A two-dimensional acceptor with heavy–light hole mixing

In effective atomic units H = ½p² + 0.25[(p_x² − p_y²)σ_x + 2p_xp_yσ_y] − 0.1σ_z − 1/r, with Pauli matrices σ for the two hole subbands. Enclose E, the lowest level with F_z = L_z + σ_z = 1, in the 2D continuum.

Bounds are rounded outwards (lower ones down, upper ones up), and each ε up to which W ≥ 0 is proved is rounded down. Gaps and percentages come from the printed numbers.

The bands' inverse masses are 0.5 and 1.5. At p = 0 the states σ_z = 1, −1 have energies −0.1 and 0.1, so the lowest edge is E₀ = −0.1. The kinetic energy is ½p·Gp for a 4×4 matrix G, whose symmetric choice has eigenvalues 0, 1 (×2) and 2. The momenta commute, so ½iε_abσ_z can be added to G_ab for free, which makes them 0.5 (×3) and 2.5.

The kinetic energy is at least 0.25p², and the sector's lowest Coulomb level has n = 1/2, so E ≥ −1/(2·0.5·0.5²) − 0.1 ≥ −4.100. From above, the trial function e^(−λr) with n, m, spin = 1/2, 0, ↑ has ⟨H⟩ = 0.5λ² − 2λ − 0.1, and λ = 2 gives E ≤ −2.1.

To prove E ≥ ε, show that H − ε has no negative eigenvalue. For a share t of the kinetic energy, write H − ε = [t(p² + λ²)/2 − 1/r] + W. The bracket is diagonal in the Sturmians, which are Coulomb functions with the common exponent λ and ⟨1/r⟩ = 1. Its entries are tλn − 1, with n = radial nodes + |m| + ½, so only the first few are negative. W is a sum of squares ‖Xψ‖². Projecting each Xψ on a few Sturmians can only lower it, and leaves a finite matrix (Bazley–Fox).

Take t = 0.49, λ = 3.3 and ε = −2.769, so that W = ½p·(G − 0.49)p + diag(0.00095, 0.20095). Drop the last term, which is positive. Let c₁ to c₁₀ be ψ's coefficients on (n, m, spin) = (1/2, 0, ↑), (3/2, 0, ↑), (5/2, 0, ↑), (5/2, 2, ↓), (7/2, 0, ↑), (7/2, 2, ↓), (9/2, 0, ↑), (9/2, 2, ↓), (11/2, 0, ↑), (11/2, 2, ↓). The bracket is nonnegative on all others, and on these it gives
  −0.1915c₁² + 1.4255c₂² + 3.0425c₃² + 3.0425c₄² + 4.6595c₅² + 4.6595c₆² + 6.2765c₇² + 6.2765c₈² + 7.8935c₉² + 7.8935c₁₀².
Projected on n ≤ 9/2, the term in p·(G − t)p adds
  0.3927(c₁ + (6/7)c₂ − (5/14)c₃ − 2.144c₄ − (1/2)c₅ − 1.342c₆ − (9/14)c₇ − 0.9965c₈ − (5/14)c₉ − 0.5074c₁₀)²
  + 0.7213(c₂ + (3/4)c₃ + (25√6/204)c₄ − (7/12)c₅ − 1.566c₆ − (3/4)c₇ − (25√10/68)c₈ − (5/12)c₉ − 0.5920c₁₀)²
  + 0.9467(c₃ + (25√6/153)c₄ + (5/9)c₅ + 0.2983c₆ − c₇ − (25√10/51)c₈ − (5/9)c₉ − 0.7893c₁₀)²
  + 0.08095(c₄ + 0.4228c₆ − 0.06343c₈ − 0.03230c₁₀)²
  + 0.9350(c₅ + (5√30/51)c₆ − c₉ − (5√210/51)c₁₀)²
  + 0.09268(c₆ + 0.4607c₈ − 0.07639c₁₀)²
  + 0.09125(c₈ + (√21/7)c₁₀)²
  + 0.04885(c₁₀)².
The sum has the diagonal 0.201, 2.44, 4.45, 5.15, 6.23, 7.60, 7.79, 10.0, 9.30, 10.8. Eliminating c₁₀ down to c₁ gives the pivots 10.8, 8.93, 9.59, 7.17, 7.33, 5.66, 5.01, 3.79, 1.94, 0.016. With no negative pivots, E ≥ −2.769.

Now every square is projected on n ≤ N + 1. The upper bound is Rayleigh–Ritz's on n ≤ N, with its own λ, and both are checked in interval arithmetic.
N | functions | λ | t | lower | upper | gap/binding | seconds, given λ
1/2 | 1 | 3.5 | 0.45 | −2.95 | −2.10 | 0.34 | 0.04
3/2 | 2 | 3 | 0.49 | −2.82 | −2.10 | 0.29 | 0.05
5/2 | 4 | 3 | 0.49 | −2.73 | −2.552 | 0.071 | 0.05
9/2 | 8 | 3 | 0.49 | −2.665 | −2.598 | 0.027 | 0.05
13/2 | 12 | 3 | 0.49 | −2.644 | −2.6079 | 0.014 | 0.04
19/2 | 18 | 3 | 0.49 | −2.630 | −2.6112 | 0.0075 | 0.05
27/2 | 26 | 3 | 0.49 | −2.6226 | −2.6130 | 0.0038 | 0.04
39/2 | 38 | 3 | 0.49 | −2.6184 | −2.61354 | 0.0019 | 0.04
55/2 | 54 | 3 | 0.49 | −2.6162 | −2.61369 | 0.0010 | 0.05
79/2 | 78 | 3 | 0.49 | −2.6150 | −2.61374 | 5.0e-4 | 0.06
111/2 | 110 | 3 | 0.49 | −2.61441 | −2.61376 | 2.6e-4 | 0.1
159/2 | 158 | 3 | 0.49 | −2.61409 | −2.61376 | 1.3e-4 | 0.2
The binding energy obeys 2.51376 ≤ E₀ − E ≤ 2.51409, and relative gaps use its lower end. The earlier lower bounds fall short of the best upper one by 59% (heaviest mass) and 6.2% (the worked projection).

At N = 159/2 and λ = 3, a small t leaves more Sturmians with tλn < 1, and a large t makes W ≥ 0 fail sooner:
t | 1/(tλ) | W ≥ 0 is proved up to ε = | lower
0.05 | 6.67 | −0.325 | −2.6238
0.1 | 3.33 | −0.550 | −2.6181
0.3 | 1.11 | −1.450 | −2.61475
0.49 | 0.680 | −2.305 | −2.61409

The best Ritz function's moments (uncertified), with the first trial's in brackets, are ⟨1/r⟩ ≈ 5.05 (4.00), ⟨r⟩ ≈ 0.415 (0.500), ⟨p²⟩ ≈ 7.77 (4.00) and ⟨σ_z⟩ ≈ 0.865 (1.00). The weights of abs(m) = 0 and 2 are 0.9326 and 0.0674.

Other levels, bounded the same way:
sector | level | lower | upper | level − E ≥ | ≤
F_z = 0 | 1 | −0.4638 | −0.4637 | 2.1499 | 2.1504
F_z = 2 | 1 | −0.3754 | −0.3753 | 2.2383 | 2.2388
F_z = −1 | 1 | −2.4430 | −2.4426 | 0.1707 | 0.1715

Varying the coefficient of −σ_z:
coefficient of −σ_z | E₀ | binding at least | at most
0 | 0 | 2.5277 | 2.5281
0.05 | −0.05 | 2.5206 | 2.5210
0.1 | −0.1 | 2.5137 | 2.5141
0.2 | −0.2 | 2.5007 | 2.5011
0.4 | −0.4 | 2.4769 | 2.4773